Density-matrix conditions for a 12-site piece of the triangular lattice in the extended Hubbard model

The sites, with one orbital each, lie on a triangular grid:

 1   2   3       4   5
   6       7   8   9
        10  11
          12

The 17 nearest-neighbour bonds are 1–2–3, 4–5, 7–8–9, 10–11–12, 1–6, 2–6, 3–7, 4–8, 4–9, 5–9, 7–10, 7–11, 8–11 and 10–12. The Hamiltonian is H = −t Σ hᵢⱼ + U Σ nᵢ↑nᵢ↓ + V Σ (nᵢ − 1)(nⱼ − 1), where hᵢⱼ = Σσ (c†ᵢσ cⱼσ + h.c.) hops along a bond. Here t = 1, U = 6 and V = 1.5 on the bonds, so energies are in units of t.

We bound E₀, the lowest energy of this finite lattice model with 12 electrons and any spin, by minimizing ⟨H⟩ under conditions that every two-electron density matrix obeys. The dual solutions are verified in interval arithmetic.

Bounds are rounded outwards (lower ones down, upper ones up, after a tiny safety margin that can shift even round values). Gaps, gains and their percentages come from the printed numbers.

The one-electron levels are −3.240, −2.315, −2.151, −0.825, −0.232, 0.513, 1 (three times), 1.319, 1.798 and 2.132, so 12 free electrons close a shell below a gap of 0.487. The best determinant found, which breaks spin symmetry with |n↑ − n↓| up to 0.89, gives E₀ ≤ −5.388 and a Lanczos vector of spin 0 over 853,776 determinants gives E₀ ≤ −6.626, a correlation energy of 1.238.

Averaged over spin rotations and the four permutations of the sites that preserve H, the one- and two-electron density matrices have 2967 distinct entries, which fix ⟨H⟩ and are tied by ⟨Σnᵢ⟩ = 12 and ⟨c†c(Σnᵢ − 12)⟩ = 0. Condition D asks for ⟨A†A⟩ ≥ 0 for every combination A of products cc, which gives blocks of 78 singlet and 66 triplet pairs. Alone, it lets all 66 electron pairs take the ground state of two electrons with the one-body terms divided by 11, after the products of charges are expanded. That energy is at least −1.3243 for a singlet and −1.3240 for a triplet, so E₀ ≥ 25.5 + 66×(−1.3243) = −61.9038. This puts 7.26 electrons in one orbital.

Q does the same for c†c†, and G for c†c less a constant, with 144 charge and 144 spin operators. T1 and T2 ask for ⟨A†A + AA†⟩ ≥ 0 with A made of ccc or of c†cc, in which three-electron terms cancel. Here their terms lie on at most two sites or on one of the 23 connected triples. Symmetry splits the blocks further.

conditions | largest block | seconds | E₀ ≥ | gap/correlation energy
DQ | 57 | 5.1 | −25.501 | 1525%
DG | 102 | 12 | −7.875 | 101%
DQG | 102 | 14 | −7.690 | 86%
DQG + T1 | 127 | 19 | −7.357 | 59%
DQG + T2 terms within a bond | 102 | 16 | −7.662 | 84%
DQG + T2 terms on any two sites | 286 | 22 | −7.423 | 64%
DQG + T1 + T2 | 391 | 49 | −7.078 | 37%

The optima found violate the missing conditions by these lowest eigenvalues, for A with a unit vector of coefficients over distinct products of spin orbitals.

optimum | Q (singlet, triplet) | G (charge, spin) | T1 (spin ½, 3/2) | T2 (spin ½, 3/2)
D | −4.6, −4.6 | −27, −36 | −4.3, −2.2 | −18, −17
DQ | imposed | −2.1, −1.6 | −0.50, −0.50 | −2.1, −1.6
DG | −0.071, −0.026 | imposed | −0.070, −0.048 | −0.086, −0.058
DQG | imposed | imposed | −0.057, −0.051 | −0.083, −0.061
DQG + T1 | imposed | imposed | imposed | −0.045, −0.041

A most violated T2 operator at the DQG optimum has 2%, 76% and 22% of its weight on one, two and three sites. Of the 0.612 that T1 and T2 gain together, T1 alone brings 54% and T2 within bonds 5%. Taking one block out of DQG lowers its unrounded bound by 17.810 for G's charge block, 0.548 for G's spin block, 0.213 for D's singlets, 0.156 for Q's singlets and 0.004 for Q's triplets, and by under 0.001 for D's triplets. Some of the uncertified optimal moments compare with the symmetry-averaged trial state's as follows.

moment | DQ | DQG | all five | trial state
⟨n₁⟩ | 1.000 | 0.984 | 0.976 | 0.966
⟨n₂⟩ | 1.000 | 1.000 | 1.016 | 1.032
⟨n₃⟩ | 1.000 | 1.037 | 1.029 | 1.022
⟨n₄⟩ | 1.000 | 0.989 | 1.019 | 1.045
⟨n₅⟩ | 1.000 | 1.012 | 0.987 | 0.964
⟨n₁↑n₁↓⟩ | 0.000 | 0.065 | 0.066 | 0.064
⟨n₂↑n₂↓⟩ | 0.000 | 0.084 | 0.102 | 0.104
⟨n₃↑n₃↓⟩ | 0.000 | 0.103 | 0.109 | 0.101
⟨n₄↑n₄↓⟩ | 0.000 | 0.070 | 0.087 | 0.091
⟨n₅↑n₅↓⟩ | 0.000 | 0.070 | 0.065 | 0.050
⟨h₁₂⟩ | 0.000 | 0.620 | 0.507 | 0.385
⟨h₁₆⟩ | 0.000 | 1.003 | 1.121 | 1.313
⟨h₂₃⟩ | 0.000 | 0.943 | 1.078 | 1.142
⟨h₃₇⟩ | 0.000 | 0.900 | 0.862 | 0.716
⟨h₄₅⟩ | 0.000 | 0.732 | 0.772 | 0.789
⟨S₁·S₂⟩ | 0.000 | −0.161 | −0.072 | −0.006
⟨S₁·S₆⟩ | 0.000 | −0.420 | −0.466 | −0.599
⟨S₂·S₃⟩ | 0.000 | −0.377 | −0.422 | −0.480
⟨S₃·S₇⟩ | 0.000 | −0.321 | −0.274 | −0.216
natural occupation 5 | 1.000 | 1.496 | 1.414 | 1.171
natural occupation 6 | 1.000 | 0.901 | 0.945 | 1.015
natural occupation 7 | 1.000 | 0.695 | 0.853 | 1.000
natural occupation 8 | 1.000 | 0.527 | 0.524 | 0.779

As the electron number N varies, the first three rungs give these lower bounds.

N | best determinant | trial spin | E₀ ≤ | DQ | DG | DQG | last gap/correlation energy
8 | −10.339 | 0 | −12.088 | −17.166 | −12.604 | −12.574 | 28%
9 | −10.409 | 1/2 | −12.140 | −19.583 | −12.891 | −12.843 | 41%
10 | −8.931 | 0 | −10.938 | −21.801 | −12.140 | −12.040 | 55%
11 | −7.388 | 1/2 | −9.092 | −23.821 | −10.474 | −10.372 | 75%
12 | −5.388 | 0 | −6.626 | −25.501 | −7.875 | −7.690 | 86%
13 | −1.051 | 1/2 | −2.387 | −18.277 | −4.258 | −3.706 | 99%
14 | 3.781 | 0 | 2.695 | −10.779 | 0.336 | 1.427 | 117%